Casimir inequalities for the spin-½ Heisenberg chain of bow ties

Each cell n ∈ ℤ has spins aₙ, bₙ, cₙ, dₙ and fₙ of length ½ (ħ = 1), and

H = Σₙ [aₙ·cₙ + bₙ·cₙ + cₙ·dₙ + cₙ·fₙ + aₙ·bₙ + dₙ·fₙ + dₙ·aₙ₊₁ + fₙ·bₙ₊₁].

Bound the ground-state energy per cell, e, in exact rationals by adding angular momenta.

Bounds and percentage ranges are rounded outwards (lower ends down, upper ends up), but a fraction's decimal after ≈ is rounded to the nearest. The gap and percentages come from the printed bounds.

Averaged over n, let x = ⟨aₙ·cₙ + bₙ·cₙ + cₙ·dₙ + cₙ·fₙ⟩/4, y = ⟨aₙ·bₙ + dₙ·fₙ⟩/2 and z = ⟨dₙ·aₙ₊₁ + fₙ·bₙ₊₁⟩/2, so that e = 4x + 2y + 2z. A block here is two groups of spins, with one coupling inside each and one between them. The pairs in a group of total length A add up to [A(A + 1) − Σs(s + 1)]/2, and groups of lengths A ≥ B have a scalar product in [−B(A + 1), AB]. A block's lowest level, averaged over its images under the lattice's symmetries, is a linear inequality on the means, and a linear program combines these.

Single bonds give x ≥ −3/4, y ≥ −3/4 and z ≥ −3/4, so e ≥ −3 − 3/2 − 3/2 = −6.

Blocks of three spins:
- (a₁ + b₁ + c₁)² ≥ 3/4 (spin ½ or more) puts its three pairs' sum at or above (3/4 − 3×3/4)/2, so 2x + y ≥ −3/4 (the last optimum had −9/4).
Then e = 2(2x + y) + 2z ≥ −3/2 − 3/2 = −3. An optimal point is x = −1/4, y = −1/4, z = −3/4. Such blocks of four, five or six gain nothing in x, y and z alone.

Bring in the uncoupled p = ⟨dₙ·bₙ₊₁ + fₙ·aₙ₊₁⟩/2 and q = ⟨cₙ·aₙ₊₁ + cₙ·bₙ₊₁ + dₙ·cₙ₊₁ + fₙ·cₙ₊₁⟩/4, which must cancel in the end:
- With c₁ + f₁ + a₂ of length ½ or 3/2, 3 d₁·(c₁ + f₁ + a₂) + c₁·f₁ + c₁·a₂ + f₁·a₂ is at least −9/4 − 3/4 = −3 or −15/4 + 3/4 = −3, so 4x + 3y + 3z + p + q ≥ −3.
- (c₁ + d₁ + a₂)² ≥ 3/4 (spin ½ or more) puts its three pairs' sum at or above (3/4 − 3×3/4)/2, so x + z + q ≥ −3/4.
- With c₁ + f₁ of length 0 or 1, −2 a₂·(c₁ + f₁) + c₁·f₁ is at least 0 − 3/4 = −3/4 or −1 + 1/4 = −3/4, so x − 2p − 2q ≥ −3/4.
- With a₂ + b₂ of length 0 or 1, −2 c₁·(a₂ + b₂) + a₂·b₂ is at least 0 − 3/4 = −3/4 or −1 + 1/4 = −3/4, so y − 4q ≥ −3/4.
Then e = (3/4)(2x + y) + (1/3)(4x + 3y + 3z + p + q) + (x + z + q) + (1/6)(x − 2p − 2q) + (1/4)(y − 4q) ≥ −9/16 − 1 − 3/4 − 1/8 − 3/16 = −21/8 = −2.625. An optimal point is x = −3/8, y = 0, z = −9/16, p = 0, q = 3/16.

Bring in the uncoupled r = ⟨aₙ·fₙ + bₙ·dₙ⟩/2 and t = ⟨aₙ·dₙ + bₙ·fₙ⟩/2, which must cancel in the end:
- With a₁ + b₁ + d₁ + f₁ of length 0, 1 or 2, 4 c₁·(a₁ + b₁ + d₁ + f₁) + a₁·b₁ + a₁·d₁ + a₁·f₁ + b₁·d₁ + b₁·f₁ + d₁·f₁ is at least 0 − 3/2 = −3/2, −4 − 1/2 = −9/2 or −6 + 3/2 = −9/2, so 8x + y + r + t ≥ −9/4.
- With a₁ + b₁ of length 0 or 1, −2 d₁·(a₁ + b₁) + a₁·b₁ is at least 0 − 3/4 = −3/4 or −1 + 1/4 = −3/4, so y − 2r − 2t ≥ −3/4.
Then e = (4/7)(4x + 3y + 3z + p + q) + (1/7)(8x + y + r + t) + (2/7)(x + z + q) + (2/7)(x − 2p − 2q) + (1/14)(y − 4q) + (1/14)(y − 2r − 2t) ≥ −12/7 − 9/28 − 3/14 − 3/14 − 3/56 − 3/56 = −18/7 ≈ −2.5714. An optimal point is x = −9/28, y = −1/28, z = −17/28, p = 1/28, q = 5/28, r = 3/28, t = 1/4.

All two-group blocks of up to six among seven consecutive spins (ordered a₁, b₁, c₁, d₁, f₁, a₂, …), with 12 unknowns, stay at −18/7. The uncoupled p, q, r and t were picked with hindsight, by trying subsets of the means in this program's certificate.

From above, take products of blocks in which two groups at full length are coupled to their least total spin. The projection theorem gives the moments, and a bond between blocks has their product. Periods of 1 and 2 cells were searched.
- Single spins, repeated every cell: point a₁, c₁, f₁ up and b₁, d₁ down. Then x = (−2×1/4 + 2×1/4)/4 = 0, y = −1/4 and z = −1/4, so e ≤ −1.
- Pairs, repeated every two cells: couple a₁ with b₁ to a singlet, so that ⟨a₁·b₁⟩ = −3/4; likewise c₁ with f₁; likewise d₁ with a₂; likewise b₂ with c₂; likewise d₂ with f₂. Then x = (6×0 − 2×3/4)/8 = −3/16, y = (−2×3/4 + 2×0)/4 = −3/8 and z = (−3/4 + 3×0)/4 = −3/16, so e ≤ −15/8 = −1.875.
- Up to five spins, repeated every two cells: couple b₁ with c₁ to a singlet, so that ⟨b₁·c₁⟩ = −3/4; likewise c₂ with f₂; likewise d₂ with a₃; couple d₁ + b₂ (spin 1) with f₁ + a₂ (spin 1) to a singlet, so that, for example, ⟨d₁·f₁⟩ = −1/2. Then x = (−2×3/4 + 6×0)/8 = −3/16, y = (2×0 − 2×1/2)/4 = −1/4 and z = (−2×1/2 − 3/4 + 0)/4 = −7/16, so e ≤ −17/8 = −2.125.

Numerically, locally translation-invariant density matrices on 11 spins certify e ≥ −2.386 (0.8 s for the best cluster tried), and a matrix-product state of bond dimension 32 certifies e ≤ −2.353 (2 s). The gap between the rational bounds −18/7 and −17/8 is 0.446, about 19% of |e| ≈ 2.353. By the numerical bounds, the rational lower bound's own error is 41 to 49% of that gap.

The matrix-product state has x = −0.206, y = −0.196, z = −0.569, p = 0.114, q = 0.119, r = 0.038 and t = 0.038 (uncertified). Its excess over −18/7 is the sum of each inequality's slack times its multiplier:

inequality | slack | multiplier | product
4x + 3y + 3z + p + q ≥ −3 | 0.114 | 4/7 | 0.065
8x + y + r + t ≥ −9/4 | 0.482 | 1/7 | 0.069
x + z + q ≥ −3/4 | 0.094 | 2/7 | 0.027
x − 2p − 2q ≥ −3/4 | 0.078 | 2/7 | 0.022
y − 4q ≥ −3/4 | 0.078 | 1/14 | 0.006
y − 2r − 2t ≥ −3/4 | 0.402 | 1/14 | 0.029

These products, from the rounded means, add up to 0.218.